Bazley against Temple for masses 3/2, 1 and 50 and charges −3/4, −1 and 20

In the 3D continuum (ħ = 1), three particles with masses 3/2, 1 and 50 and charges −3/4, −1 and 20 have
H = p₁²/3 + p₂²/2 + p₃²/100 + 3/(4r₁₂) − 15/r₁₃ − 20/r₂₃.
E is the bottom of the spectrum at zero total momentum.

Final and intermediate bounds are rounded outwards (lower ones down, upper ones up), with the masses around a fixed centre rounded up. Gaps come from the printed bounds.

1. Bazley's projection. Since p₃² = (p₁ + p₂)² = p₁²/10 − p₂²/9 + (10/9)(0.9p₁ + p₂)², the kinetic energy is at least that of masses 1.50 and 1.01 around a fixed centre. Without 3/(4r₁₂) the ground state is exp(−45r₁₃/2 − 20.2r₂₃), at −675/4 − 202 = −1483/4, and the next level is 2025/16 higher. That alone gives E ≥ −370.75. The bare ground state has ⟨r₁₂⟩ = 3/45 + 3/40.4 − (3·(45/2)² + 7·(45/2)·20.2 + 3·20.2²)/(2·42.7³) ≤ 0.1029, so by Cauchy–Schwarz 3/(4r₁₂) is at least (3/4)/0.1029 times its projector. That lifts this one state and leaves the next level where it is.
E ≥ −1483/4 + min((3/4)/0.1029, 2025/16) ≥ −363.462. It also shows that H's second level is at least −244.188.

2. Unscreened exponents. For ψ = exp(−21.8r₁₃ − 19.6r₂₃),
Hψ/ψ = −538631/1500 − 23/(750r₁₃) − 0.008/r₂₃ + 3/(4r₁₂) − 8.5456·cos θ, with θ the angle at 3.
1/r₁₃ has mean and standard deviation 21.8, and 1/r₂₃ has 19.6; cos θ has mean 0 and variance 1/3. These are independent. Particle 2's cloud has the potential 1/r − (19.6 + 1/r)e^(−39.2r), and ⟨1/r₁₂²⟩ = ∫k dk/((1 + k²/1900.96)(1 + k²/1536.64))².
⟨1/r₁₂⟩ = 21.8·19.6·(21.8² + 3·21.8·19.6 + 19.6²)/41.4³ ≈ 12.89368
⟨1/r₁₂²⟩ = 2·427.28²·859.4/91.08² − 8·427.28⁴·ln(21.8/19.6)/91.08³ ≈ 283.8885, so Var(1/r₁₂) ≈ 117.64
⟨1/(r₁₂r₁₃)⟩ = 21.8²·19.6·61/41.4² ≈ 331.5112, so their covariance is about 50.429
⟨1/(r₁₂r₂₃)⟩ = 19.6²·21.8·63.2/41.4² ≈ 308.8055, so their covariance is about 56.089
⟨cos θ/r₁₂⟩ = 427.28²/41.4³ ≈ 2.5729
H's mean is −538631/1500 − (23/750)·21.8 − 0.008·19.6 + (3/4)·12.89368, between −350.243 and −350.242, so E ≤ −350.242. Its variance, about ((23/750)·21.8)² + (0.008·19.6)² + 8.5456²/3 + (9/16)·117.64 − 0.046·50.429 − 0.012·56.089 − 12.8184·2.5729, is at most 55.02.
Temple's inequality, mean − variance/(second level − mean), gives E ≥ −350.243 − 55.02/(350.242 − 244.188) ≥ −350.762.

3. Screened exponents. For ψ = exp(−21.5r₁₃ − 19.3r₂₃),
Hψ/ψ = −653767/1875 − 71/(300r₁₃) − 0.314/r₂₃ + 3/(4r₁₂) − 8.299·cos θ.
1/r₁₃ has mean and standard deviation 21.5, and 1/r₂₃ has 19.3.
⟨1/r₁₂⟩ = 21.5·19.3·(21.5² + 3·21.5·19.3 + 19.3²)/40.8³ ≈ 12.70554
⟨1/r₁₂²⟩ = 2·414.95²·834.74/89.76² − 8·414.95⁴·ln(21.5/19.3)/89.76³ ≈ 275.6685, so Var(1/r₁₂) ≈ 114.24
⟨1/(r₁₂r₁₃)⟩ = 21.5²·19.3·60.1/40.8² ≈ 322.0983, so their covariance is about 48.929
⟨1/(r₁₂r₂₃)⟩ = 19.3²·21.5·62.3/40.8² ≈ 299.7235, so their covariance is about 54.507
⟨cos θ/r₁₂⟩ = 414.95²/40.8³ ≈ 2.5352
H's mean is −653767/1875 − (71/300)·21.5 − 0.314·19.3 + (3/4)·12.70554, between −350.296 and −350.295, so E ≤ −350.295. Its variance, about ((71/300)·21.5)² + (0.314·19.3)² + 8.299²/3 + (9/16)·114.24 − 0.355·48.929 − 0.471·54.507 − 12.4485·2.5352, is at most 75.24.
Temple's inequality gives E ≥ −350.296 − 75.24/(350.295 − 244.188) ≥ −351.006.

4. Retuned exponents, aimed at Temple's bound. For ψ = exp(−21.8r₁₃ − 19.5r₂₃),
Hψ/ψ = −10712797/30000 − 23/(750r₁₃) − 0.11/r₂₃ + 3/(4r₁₂) − 8.502·cos θ.
1/r₁₃ has mean and standard deviation 21.8, and 1/r₂₃ has 19.5.
⟨1/r₁₂⟩ = 21.8·19.5·(21.8² + 3·21.8·19.5 + 19.5²)/41.3³ ≈ 12.8582
⟨1/r₁₂²⟩ = 2·425.1²·855.49/94.99² − 8·425.1⁴·ln(21.8/19.5)/94.99³ ≈ 282.346, so Var(1/r₁₂) ≈ 117.01
⟨1/(r₁₂r₁₃)⟩ = 21.8²·19.5·60.8/41.3² ≈ 330.332, so their covariance is about 50.023
⟨1/(r₁₂r₂₃)⟩ = 19.5²·21.8·63.1/41.3² ≈ 306.658, so their covariance is about 55.923
⟨cos θ/r₁₂⟩ = 425.1²/41.3³ ≈ 2.5653
H's mean is −10712797/30000 − (23/750)·21.8 − 0.11·19.5 + (3/4)·12.8582, between −350.264 and −350.263, so E ≤ −350.263. Its variance, about ((23/750)·21.8)² + (0.11·19.5)² + 8.502²/3 + (9/16)·117.01 − 0.046·50.023 − 0.165·55.923 − 12.753·2.5653, is at most 50.72.
Temple's inequality gives E ≥ −350.264 − 50.72/(350.263 − 244.188) ≥ −350.743.

Result: −350.743 ≤ E ≤ −350.295. Relative to the trial state's total binding, 350.295, the gaps are 5.8% (no repulsion), 3.8% (Bazley), 0.13% (Temple, unscreened exponents), 0.20% (Temple, screened exponents) and 0.13% (Temple, retuned exponents). A large basis gives −350.329 (uncertified), 0.414 above the lower bound and 0.034 below the upper. By Eckart's inequality, the ground state's weight in exp(−21.5r₁₃ − 19.3r₂₃) is at least (350.295 − 244.188)/(350.743 − 244.188) ≥ 0.9957.

Second case. Three particles with masses 3/2, 1 and 50 and charges −3/2, −1 and 20 have
H = p₁²/3 + p₂²/2 + p₃²/100 + 3/(2r₁₂) − 30/r₁₃ − 20/r₂₃.

1. Bazley's projection. Since p₃² = (p₁ + p₂)² = p₁²/2 − p₂² + 2((1/2)p₁ + p₂)², the kinetic energy is at least that of masses 1.48 and 1.03 around a fixed centre. Without 3/(2r₁₂) the ground state is exp(−44.4r₁₃ − 20.6r₂₃), at −666 − 206 = −872, and the next level is 309/2 higher. That alone gives E ≥ −872. The bare ground state has ⟨r₁₂⟩ = 3/88.8 + 3/41.2 − (3·44.4² + 7·44.4·20.6 + 3·20.6²)/(2·65³) ≤ 0.08186, so by Cauchy–Schwarz 3/(2r₁₂) is at least (3/2)/0.08186 times its projector.
E ≥ −872 + min((3/2)/0.08186, 309/2) ≥ −853.68. It also shows that H's second level is at least −717.5.

2. Unscreened exponents. For ψ = exp(−43.7r₁₃ − 19.6r₂₃),
Hψ/ψ = −5109491/6000 + 11/(1500r₁₃) − 0.008/r₂₃ + 3/(2r₁₂) − 17.1304·cos θ, with θ the angle at 3.
1/r₁₃ has mean and standard deviation 43.7, and 1/r₂₃ has 19.6; cos θ has mean 0 and variance 1/3. These are independent. Particle 2's cloud has the potential 1/r − (19.6 + 1/r)e^(−39.2r), and ⟨1/r₁₂²⟩ = ∫k dk/((1 + k²/7638.76)(1 + k²/1536.64))².
⟨1/r₁₂⟩ = 43.7·19.6·(43.7² + 3·43.7·19.6 + 19.6²)/63.3³ ≈ 16.42356
⟨1/r₁₂²⟩ = 2·856.52²·2293.85/1525.53² − 8·856.52⁴·ln(43.7/19.6)/1525.53³ ≈ 473.7806, so Var(1/r₁₂) ≈ 204.05
⟨1/(r₁₂r₁₃)⟩ = 43.7²·19.6·82.9/63.3² ≈ 774.4013, so their covariance is about 56.692
⟨1/(r₁₂r₂₃)⟩ = 19.6²·43.7·107/63.3² ≈ 448.3012, so their covariance is about 126.40
⟨cos θ/r₁₂⟩ = 856.52²/63.3³ ≈ 2.8924
H's mean is −5109491/6000 + (11/1500)·43.7 − 0.008·19.6 + (3/2)·16.42356, between −826.79 and −826.78, so E ≤ −826.78. Its variance, about ((11/1500)·43.7)² + (0.008·19.6)² + 17.1304²/3 + (9/4)·204.05 + 0.022·56.692 − 0.024·126.40 − 51.3912·2.8924, is at most 406.7.
Temple's inequality, mean − variance/(second level − mean), gives E ≥ −826.79 − 406.7/(826.78 − 717.5) ≥ −830.52.

3. Screened exponents. For ψ = exp(−43.5r₁₃ − 18.6r₂₃),
Hψ/ψ = −826.1121 − 0.13/r₁₃ − 1.028/r₂₃ + 3/(2r₁₂) − 16.182·cos θ.
1/r₁₃ has mean and standard deviation 43.5, and 1/r₂₃ has 18.6.
⟨1/r₁₂⟩ = 43.5·18.6·(43.5² + 3·43.5·18.6 + 18.6²)/62.1³ ≈ 15.76255
⟨1/r₁₂²⟩ = 2·809.1²·2238.21/1546.29² − 8·809.1⁴·ln(43.5/18.6)/1546.29³ ≈ 437.7691, so Var(1/r₁₂) ≈ 189.31
⟨1/(r₁₂r₁₃)⟩ = 43.5²·18.6·80.7/62.1² ≈ 736.5153, so their covariance is about 50.844
⟨1/(r₁₂r₂₃)⟩ = 18.6²·43.5·105.6/62.1² ≈ 412.0936, so their covariance is about 118.91
⟨cos θ/r₁₂⟩ = 809.1²/62.1³ ≈ 2.7336
H's mean is −826.1121 − 0.13·43.5 − 1.028·18.6 + (3/2)·15.76255, between −827.25 and −827.24, so E ≤ −827.24. Its variance, about (0.13·43.5)² + (1.028·18.6)² + 16.182²/3 + (9/4)·189.31 − 0.39·50.844 − 3.084·118.91 − 48.546·2.7336, is at most 391.6.
Temple's inequality gives E ≥ −827.25 − 391.6/(827.24 − 717.5) ≥ −830.82.

4. Retuned exponents, aimed at Temple's bound. For ψ = exp(−43.6r₁₃ − 19.2r₂₃),
Hψ/ψ = −315251/375 − 23/(375r₁₃) − 0.416/r₂₃ + 3/(2r₁₂) − 16.7424·cos θ.
1/r₁₃ has mean and standard deviation 43.6, and 1/r₂₃ has 19.2.
⟨1/r₁₂⟩ = 43.6·19.2·(43.6² + 3·43.6·19.2 + 19.2²)/62.8³ ≈ 16.15935
⟨1/r₁₂²⟩ = 2·837.12²·2269.6/1532.32² − 8·837.12⁴·ln(43.6/19.2)/1532.32³ ≈ 459.2014, so Var(1/r₁₂) ≈ 198.077
⟨1/(r₁₂r₁₃)⟩ = 43.6²·19.2·82/62.8² ≈ 758.8724, so their covariance is about 54.3247
⟨1/(r₁₂r₂₃)⟩ = 19.2²·43.6·106.4/62.8² ≈ 433.6220, so their covariance is about 123.362
⟨cos θ/r₁₂⟩ = 837.12²/62.8³ ≈ 2.82941
H's mean is −315251/375 − (23/375)·43.6 − 0.416·19.2 + (3/2)·16.15935, between −827.10 and −827.09, so E ≤ −827.09. Its variance, about ((23/375)·43.6)² + (0.416·19.2)² + 16.7424²/3 + (9/4)·198.077 − 0.184·54.3247 − 1.248·123.362 − 50.2272·2.82941, is at most 304.0.
Temple's inequality gives E ≥ −827.10 − 304.0/(827.09 − 717.5) ≥ −829.88.

Result: −829.88 ≤ E ≤ −827.24. Relative to the trial state's total binding, 827.24, the gaps are 5.4% (no repulsion), 3.2% (Bazley), 0.40% (Temple, unscreened exponents), 0.43% (Temple, screened exponents) and 0.32% (Temple, retuned exponents). A large basis gives −827.32 (uncertified). By Eckart's inequality, the ground state's weight in exp(−43.5r₁₃ − 18.6r₂₃) is at least (827.24 − 717.5)/(829.88 − 717.5) ≥ 0.976.